The Hartree–Fock weight in BeSe, from energy moments

BeSe has a bond of 1.87 Å, with z pointing from Be to Se. Ĥ is the Coulomb Hamiltonian of 8 electrons (30 more are frozen) in 8 orbitals: 8σ² 9σ² 4π⁴ of Hartree–Fock (RHF) in cc-pVTZ, and the 4 virtual combinations closest to the ANO-RCC-MB space. Its rounded integrals define a finite-basis problem, not the continuum one. Energies are in mEh, with totals counted from E(RHF) = −2414.491 Eh. The Fock levels are 8σ −826 (76% on Se), 9σ −403 (79% on Se), 4π −321 (79% on Se), 10σ −38 (93% on Be), 5π 118 (79% on Be) and 11σ 417 (62% on Be). Percentages are uncertified weights of orbitals on atoms and, below, of vectors in excitations i → a of the RHF determinant (only the largest are listed).

ψ is the lowest of 492 ¹A₁ states (in C₂v), with energy E₀. Bound w = |⟨Φ|ψ⟩|², for the RHF determinant Φ, from its Lanczos coefficients a_k (diagonal) and b_k, which encode its energy moments, and a sharp floor under the second level. Bounds are rounded outwards. Widths are taken from the printed bounds; other table entries, intermediate steps and diagnostics use unrounded values.

As exceptions, (V/D)², the share of the variance and the share of the slack come from the printed numbers.

The second ¹A₁ level (79% 9σ → 10σ), rounded down, is β = 71. A verified Cholesky factorization of Ĥ − β plus a rank-one term proves that only ψ lies below it (this step needs the whole matrix, and is not timed below). So w is Φ's whole weight below 71. These are the heaviest excitations in ψ, each with the norm V and mean energy D of its part of ĤΦ, and the first-order weight (V/D)² (all uncertified):
excitation | coupling V | energy D | (V/D)² | weight in ψ
4π² → 5π² | 115 | 699 | 0.027 | 0.027
9σ 4π → 10σ 5π | 85 | 654 | 0.017 | 0.022
9σ → 10σ | 0 | – | 0 | 0.0084
9σ 4π → 5π 11σ | 82 | 932 | 0.0077 | 0.0063
9σ² → 10σ² | 37 | 566 | 0.0043 | 0.0063

Their V² make up 66% of the variance, b₁² = 208.64². With a₁ = 0, Cantelli's inequality gives w ≥ 71²/(71² + 208.64²) ≈ 0.103. Next, a₂ = 1065.09, so the Ritz values are 532.545 ∓ √(532.545² + 208.64²) = −39.41 and 1104.50. As E₀ is below the first, averaging (Ĥ − 1104.50)² in Φ gives w ≤ (208.64² + 1104.50²)/1143.91² ≈ 0.966 (Gauss). For the other side, the pivots of the Lanczos matrix minus β start from d₁ = −71, with d₂ = 1065.09 − 71 + 208.64²/71 = 1607.2. Closing the chain with a* = β + b₂²/d₂ = 71 + 620.59²/1607.2 = 310.6 makes β an eigenvalue, with the levels −132.5, 71 and 1437.2 (Gauss–Radau) and the lowest eigenvector (1, −0.6351, 0.8894). No spectrum with these moments has less weight below β (Chebyshev–Markov–Stieltjes), so w ≥ 1/(1 + 0.6351² + 0.8894²) ≈ 0.455.

Repeating this for 10 steps (3 ms to find a_k and b_k), the lowest levels also enclose E₀ (Lehmann, Ritz). The last column uses the uncertified w = 0.91023:
k | a_k | b_k | d_k | a* | E₀ ≥ | E₀ ≤ | w ≥ | w ≤ | width/(1 − w)
1 | 0 | 209 | −71 | −542 | −613.1 | 0 | 0.103 | 1 | 10
2 | 1065 | 621 | 1607 | 311 | −132.6 | −39.4 | 0.455 | 0.966 | 5.7
3 | 1829 | 1071 | 1519 | 826 | −79.8 | −47.9 | 0.679 | 0.945 | 3.0
4 | 2782 | 1508 | 1956 | 1233 | −64.6 | −50.9 | 0.792 | 0.934 | 1.6
5 | 3525 | 1924 | 2292 | 1687 | −59.0 | −52.1 | 0.845 | 0.927 | 0.91
6 | 4133 | 2062 | 2446 | 1809 | −56.5 | −52.8 | 0.874 | 0.923 | 0.55
7 | 4007 | 1778 | 2198 | 1509 | −55.2 | −53.3 | 0.891 | 0.919 | 0.31
8 | 3202 | 1572 | 1693 | 1530 | −54.6 | −53.5 | 0.899 | 0.916 | 0.19
9 | 3347 | 1473 | 1817 | 1264 | −54.27 | −53.75 | 0.9045 | 0.9140 | 0.11
10 | 2979 | 1457 | 1715 | 1308 | −54.10 | −53.83 | 0.9076 | 0.9130 | 0.060

At k = 3, 87% of the slack is in the lower bound, whose spectrum puts 0.29 at 71. The true second level has 0.0074, and the heaviest excited levels have 0.0074 at 71 (79% 9σ → 10σ), 0.025 at 234 (61% 4π → 5π) and 0.0071 at 502 (49% 4π² → 5π²), uncertified. Lowering β to 9 or −29 would leave w ≥ 0.349 or 0.040. Knowing E₀ = −53.97 would give Eckart's w ≥ 71/124.97 ≈ 0.568, and Gordon's w ≤ 1/(1 + (53.97/208.64)²) ≈ 0.938, and then [0.832, 0.923] at k = 2, [0.881, 0.918] at k = 3 and [0.897, 0.915] at k = 4.

Varying Be–Se, with new orbitals each time:
Be–Se | b₁ | a₂ | b₂ | β | w ≥ (Cantelli) | w at k = 2 | w later | heaviest excitation
1.60 Å | 203 | 1161 | 620 | 92 | 0.170 | [0.575, 0.972] | [0.9328, 0.9365] at k = 10 | 2.5% 4π² → 5π²
1.87 Å | 209 | 1065 | 621 | 71 | 0.103 | [0.455, 0.966] | [0.9090, 0.9122] at k = 11 | 2.7% 4π² → 5π²
2.20 Å | 202 | 896 | 586 | 44 | 0.045 | [0.307, 0.956] | [0.8639, 0.8670] at k = 12 | 3.5% 9σ 4π → 10σ 5π
2.50 Å | 181 | 732 | 487 | 26 | 0.020 | [0.240, 0.949] | [0.8089, 0.8129] at k = 15 | 5.1% 9σ 4π → 10σ 5π
3.00 Å | 162 | 625 | 378 | −21 | none | [0.020, 0.944] | [0.7805, 0.7840] at k = 20 | 4.6% 9σ 4π → 10σ 5π

So w falls at each step from 1.60 Å to 3.00 Å.